The kinetic energy of trans-HSiSH from density matrices under an energy cap

HSiSH is a chain H–Si–S–H′ with dihedral angle τ (0° is cis), with z pointing from Si to S and H in the yz plane on the +y side. It has Si–H = 1.53 Å, Si–S = 2.15 Å, S–H′ = 1.36 Å, ∠HSiS = 90°, ∠H′SSi = 98° and τ = 180°. Ĥ is the Coulomb Hamiltonian of 8 electrons (24 more are frozen) in 8 orbitals: 11a′² 12a′² 3a″² 13a′² of Hartree–Fock (RHF) in cc-pVDZ, and the 4 virtual combinations closest to the STO-3G space. Its rounded integrals define a finite-basis problem, not the continuum one. Energies are in mEh, with totals counted from E(RHF) = −687.612 Eh. The Fock levels are 11a′ −525 (60% on S), 12a′ −456 (42% on S), 3a″ −396 (91% on S), 13a′ −340 (71% on Si), 4a″ 130 (91% on Si), 14a′ 315 (66% on Si), 15a′ 399 and 16a′ 456 (58% on Si). Percentages are uncertified weights of orbitals on atoms and, below, of vectors in excitations i → a of the RHF determinant (only the largest are listed).

ψ is the lowest of 924 ¹A′ states (in Cs), and A is the kinetic energy, ½Σp² over the 8 active electrons (in Eh). Operators are projected on these states. Enclose ⟨A⟩ in ψ by semidefinite programs over the 616 elements of the one- and two-electron density matrices, given the electron number N, the spin S and an upper bound U on the energy. Bounds are rounded outwards. Widths are taken from the printed bounds; other table entries, intermediate steps and diagnostics use unrounded values.

The one-electron matrix of A has the rounded eigenvalues 0.89, 1.19, 1.34, 1.56, 2.11, 2.13, 2.96, 3.22. Filling the unrounded ones from either end with 4 pairs gives A₋ = 9.9 ≤ A ≤ A₊ = 20.9. Shell by shell, RHF gives 2×1.556 (11a′) + 2×1.321 (12a′) + 2×1.533 (3a″) + 2×1.270 (13a′) ≈ 11.36. Every state has ⟨O†O⟩ ≥ 0 for O ~ aa (D), a†a† (Q) and a†a (G), and ⟨O†O + OO†⟩ ≥ 0 for aaa (T1). For O ~ a†a that keep its spin and spatial symmetry, the eigenstate ψ also obeys 16 Brillouin equations ⟨[Ĥ, O]⟩ = 0 (B) and, being the lowest, stability, ⟨[O†, [Ĥ, O]]⟩ ≥ 0 (St). So ⟨A⟩ lies between the extremes of A over all density matrices that pass these tests and have ⟨Ĥ⟩ ≤ U; no gap is needed. With U = −34.92, from full CI, verified dual solutions give these intervals, whose widths are in units of 0.0302, the distance from RHF's 11.3606 to the uncertified true 11.3908:
conditions | largest block | seconds | energy ≥ | ⟨A⟩ | width
D and occupations ≤ 2 | 24 | 0.40 | −1612 | [9.9, 18.4] | 280
DQ | 24 | 0.57 | −414 | [10.5, 16.2] | 190
DQG | 40 | 1.7 | −42.0 | [11.15, 11.68] | 18
DQG + B | 40 | 1.6 | −42.0 | [11.34, 11.50] | 5.3
DQG + T1 | 94 | 7.6 | −37.2 | [11.25, 11.55] | 9.9
DQG + T1 + B | 94 | 7.0 | −37.2 | [11.362, 11.446] | 2.8

B removes 70% of the DQG width. It cannot raise the energy bound, since the relaxed set is closed under orbital rotations. T1 takes the distance from that bound to U from 7.08 to 2.28, for which a square-root law predicts a width of 0.53×√(2.28/7.08) ≈ 0.30; it is 0.3. Keeping occupations between 0 and 2, DQG + B gives [11.33, 11.57] without D, [11.34, 11.55] without Q and [11.2, 16.2] without G.

On states of this N and S, with the squares O†O sorted by O's spin, the DQG certificates read, with rounded multipliers, A − 11.15 ⪰ 0.0168(U − Ĥ) + squares, whose mean in ψ includes 62% from singlet G, 23% from triplet G and 7.5% from singlet D; and 11.68 − A ⪰ 0.0201(U − Ĥ) + squares, whose mean in ψ includes 56% from singlet G, 20% from triplet G and 13% from singlet D. DQG's extreme one-electron density matrices (uncertified) differ most in:
element | of A | at the minimum | in ψ | at the maximum
3a″–4a″ | 0.34 | −0.132 | −0.063 | −0.016
11a′–15a′ | 0.51 | −0.072 | −0.013 | 0.042
12a′–16a′ | 0.4 | −0.056 | 0.001 | 0.056
13a′–14a′ | 0.29 | −0.034 | 0.013 | 0.063
The minimum has |⟨[Ĥ, O]⟩| = 110 for the rotation of 11a′ into 15a′, and a violated doublet T1 condition, led by a(12a′) a(12a′) a(14a′). The maximum has |⟨[Ĥ, O]⟩| = 100 for the rotation of 11a′ into 15a′, and a violated doublet T1 condition, led by a(13a′) a(13a′) a(14a′).

Looser caps give these intervals, beside the extremes over genuine states under the same cap:
cap U | all ¹A′ states (uncertified) | DQG | DQG + B | DQG + B + St
none | – | [9.9, 20.9] | [11.3, 19.6] | [11.3, 16.9]
0 (RHF) | [10.9, 12.0] | [10.8, 12.2] | [11.31, 11.72] | [11.31, 11.72]
−33.5 (CISD) | [11.28, 11.51] | [11.13, 11.70] | [11.34, 11.51] | [11.34, 11.51]
−34.92 (full CI) | [11.381, 11.401] | [11.15, 11.68] | [11.34, 11.50] | [11.34, 11.50]

Under the RHF and CISD caps, DQG + B gives a narrower interval than perfect knowledge of which density matrices belong to states would. With no cap, B and St leave 51% of DQG's interval, and B alone 75%. The RHF value, 11.3606, is first excluded by DQG + T1 + B, and that proves that correlation in this space raises ⟨A⟩ by 0.001 to 0.086 Eh.